Lower bounds from smaller clusters, for charges (+2, −1, −1, −1) of masses (2, 2, 2, 1)

Four point charges move in continuous three-dimensional space, with H = Σ pᵢ²/2mᵢ + Σᵢ<ⱼ qᵢqⱼ/rᵢⱼ and ħ = 1. Particles 1 to 4 have charges +2, −1, −1, −1 and masses 2, 2, 2, 1. E is the bottom of the spectrum, at zero total momentum, with identical particles symmetric in space. Labels such as 12 name groups of particles. Bound E by splitting H.

Bounds are rounded outwards (lower ones down, upper ones up). Gaps, and percentages of them, come from the printed numbers.

If H is split into pieces, E is at least the sum of their ground energies. An attraction −g/r with kinetic energy νk²/2, where the momentum k is conjugate to the separation, has the ground energy −g²/(2ν). An isolated pair has ν = 1/mᵢ + 1/mⱼ:
attracting pairs | g | ν | energy alone
12, 13 | 2 | 1 | −2
14 | 2 | 1.5 | −4/3

Drop the repulsions (23, 24, 34) and divide each particle's kinetic energy equally among its attractions. Rounded down, the pairs get ν₁₂ = ν₁₃ = 2/3; ν₁₄ = 7/6, so E ≥ −½[2 × 4/(2/3) + 4/(7/6)] ≥ −7.7143. Better, particle 1 gives 0.5 to 12 and 0.5 to 13. Then ν₁₂ = ν₁₃ = 0.75; ν₁₄ = 1, and E ≥ −½[2 × 4/0.75 + 4/1] ≥ −7.3334.

At zero total momentum p₁ can be eliminated, and any combination Σcₙpₙ with cⱼ − cᵢ = 1 (and c₁ = 0) is conjugate to the separation of i and j. A semidefinite program picks
k₁₂ = p₂ + 0.26p₃ + 0.28p₄, ν₁₂ = 0.913
k₁₃ = 0.26p₂ + p₃ + 0.28p₄, ν₁₃ = 0.913
k₁₄ = 0.13p₂ + 0.13p₃ + p₄, ν₁₄ = 1.351
To three decimals, Σνk² is 0.998p₂² + 0.998p₃² + 1.494p₄² + 0.995p₂·p₃ + 0.995p₂·p₄ + 0.995p₃·p₄, and twice the kinetic energy is p₂² + p₃² + 1.5p₄² + p₂·p₃ + p₂·p₄ + p₃·p₄. Unrounded, the latter minus the former is positive semidefinite. So E ≥ −½[2 × 4/0.913 + 4/1.351] ≥ −5.8616.

A triple can also keep part of a repulsion. Each takes a positive part of the kinetic form, which fixes its three ν (rounded here, with their shares of the isolated values; the rest of each is spent in triples that lack that pair). Its energy is at least inf (hφ)/φ for its Hamiltonian h and any φ > 0 (Barta). Here log φ is a polynomial of 255 terms in compactified distances, and Bernstein expansions verify the infimum. With optimized shares:
123: potential −1.26/r₁₂ − 1.26/r₁₃ + 1/r₂₃, with ν₁₂ = 0.5841 (58%), ν₁₃ = 0.5841 (58%), ν₂₃ = 0.3798 (38%). Its pair 12 alone would have −1.359, and the triple is above −1.65772.
124 (and likewise 134): potential −0.74/r₁₂ − 1/r₁₄ + 1/r₂₄, with ν₁₂ = 0.4090 (41%), ν₁₄ = 0.7469 (50%), ν₂₄ = 0.3691 (25%). Its pair 12 alone would have −0.6694, and the triple is above −0.67613.
So E ≥ −1.65772 − 2 × 0.67613 ≥ −3.0100.

From above, the separately calculated fragments 123 + 4 give E ≤ −2.9419, which 200 correlated Gaussians don't improve. Relative to that energy:
pieces | E ≥ | gap | seconds
pairs, equal shares | −7.7143 | 162% | –
pairs, tuned shares | −7.3334 | 149% | –
pairs, mixed momenta | −5.8616 | 99% | 0.03
triples | −3.0100 | 2.3% | 47
Thus −3.0100 ≤ E ≤ −2.9419, from the row for triples. Triples close 98% of the gap that pairs leave.

The rest is uncertified. The triples' own trial energies add up to −2.9918, so up to about 27% of their gap comes from bounding them, and the rest from the splitting. With the repulsions dropped, the best triples would give about −5.79. The last column is the loss, relative to |E|, of the best splitting without that triple and its copies.
triple | loss without it
123 | 44%
124 (×2) | 51%